Proving the ground-state spin of a complete bipartite graph of 2 and 4 sites as the repulsion varies

The six sites have one orbital each, and the eight bonds are 2–3, 1–3, 1–4, 1–5, 1–6, 2–4, 2–5 and 2–6. The Hamiltonian is H = −t Σ hᵢⱼ + U Σ nᵢ↑nᵢ↓ + V Σ (nᵢ − 1)(nⱼ − 1), where hᵢⱼ = Σσ (c†ᵢσ cⱼσ + h.c.) hops along a bond. Here t = 1 and V = 1.5 on the bonds, so energies are in units of t.

E(S) is the finite model's lowest energy with six electrons and total spin S. Which spin is lowest at each point of 1.5 ≤ U ≤ 4?

Lower bounds are rounded down, intervals where the spin is proved are rounded inwards, and those that contain a crossing outwards. Percentages come from the printed intervals.

The one-electron levels are ±2.828 and 0 (four times), so six free electrons leave an open shell, with four in the four orbitals at 0. Values on a grid prove nothing in between, but each E is a minimum of functions linear in U, and so is concave. It therefore lies above the chord through any two lower bounds, between their points, and below the straight line ⟨H(U)⟩ of any one trial state, whose slope is that state's number of doubly occupied sites. The lower bounds below come from verified Cholesky factorizations (the numbers of multiplets are 175 for S = 0 and 189 for S = 1; 0.3 s in all), and the lines from the lowest state at each point, rounded upwards.

U | E(0) ≥ | line above E(0) | E(1) ≥ | line above E(1) | other spins ≥
1.5 | −6.4132 | −8.7382 + 1.5501U | −6.3961 | −8.7611 + 1.5768U | −5.2493
2 | −5.6578 | −8.5948 + 1.4686U | −5.6240 | −8.642 + 1.5091U | −4.8728
2.5 | −4.9478 | −8.3677 + 1.3681U | −4.8901 | −8.447 + 1.4228U | −4.5120
2.8 | −4.5478 | −8.1806 + 1.2975U | −4.4928 | −6.1016 + 0.5747U | −4.3038
3 | −4.2934 | −8.0318 + 1.2462U | −4.3796 | −6.053 + 0.5579U | −4.1687
4 | −3.4244 | −5.4117 + 0.4969U | −3.8620 | −5.7761 + 0.4786U | −3.5411

The lines above E(1) from U = 3 and 4 meet at U ≈ 3.4918, at a height of −4.1049. The nearest rival chord, under E(0), is at −3.8660 there and clears both ends too, so S = 1 on that whole interval. Between U = 2.8 and 3, the chord under E(1) minus the line −8.1806 + 1.2975U above E(0) goes from 0.0548 to −0.0915, which gives S = 0 from 2.8 up to 2.8749. Between U = 3 and 2.8, the chord under E(0) minus the line −6.053 + 0.5579U above E(1) goes from 0.0859 to −0.05692, which gives S = 1 from 3 down to 2.880. The points were chosen one at a time, each near the middle of a long stretch that was still open. Using every interval's chords and the lines from its two ends, they decide this much:

point added | proved | share of the range left open
1.5 and 4 | S = 0 on (1.5, 1.53); S = 1 on (3.4, 4) | 75%
2 | S = 0 on (1.5, 2.05); S = 1 on (3.32, 4) | 51%
3 | S = 0 on (1.5, 2.14); S = 1 on (2.9, 4) | 30%
2.5 | S = 0 on (1.5, 2.66); S = 1 on (2.89, 4) | 9.2%
2.8 | S = 0 on (1.5, 2.8749); S = 1 on (2.8794, 4) | 0.18%

The singlet and the triplet cross somewhere in 2.8749 ≤ U ≤ 2.8794. At U = 2.8 their lines' slopes are 1.2975 and 0.5747, so raising U favours the triplet.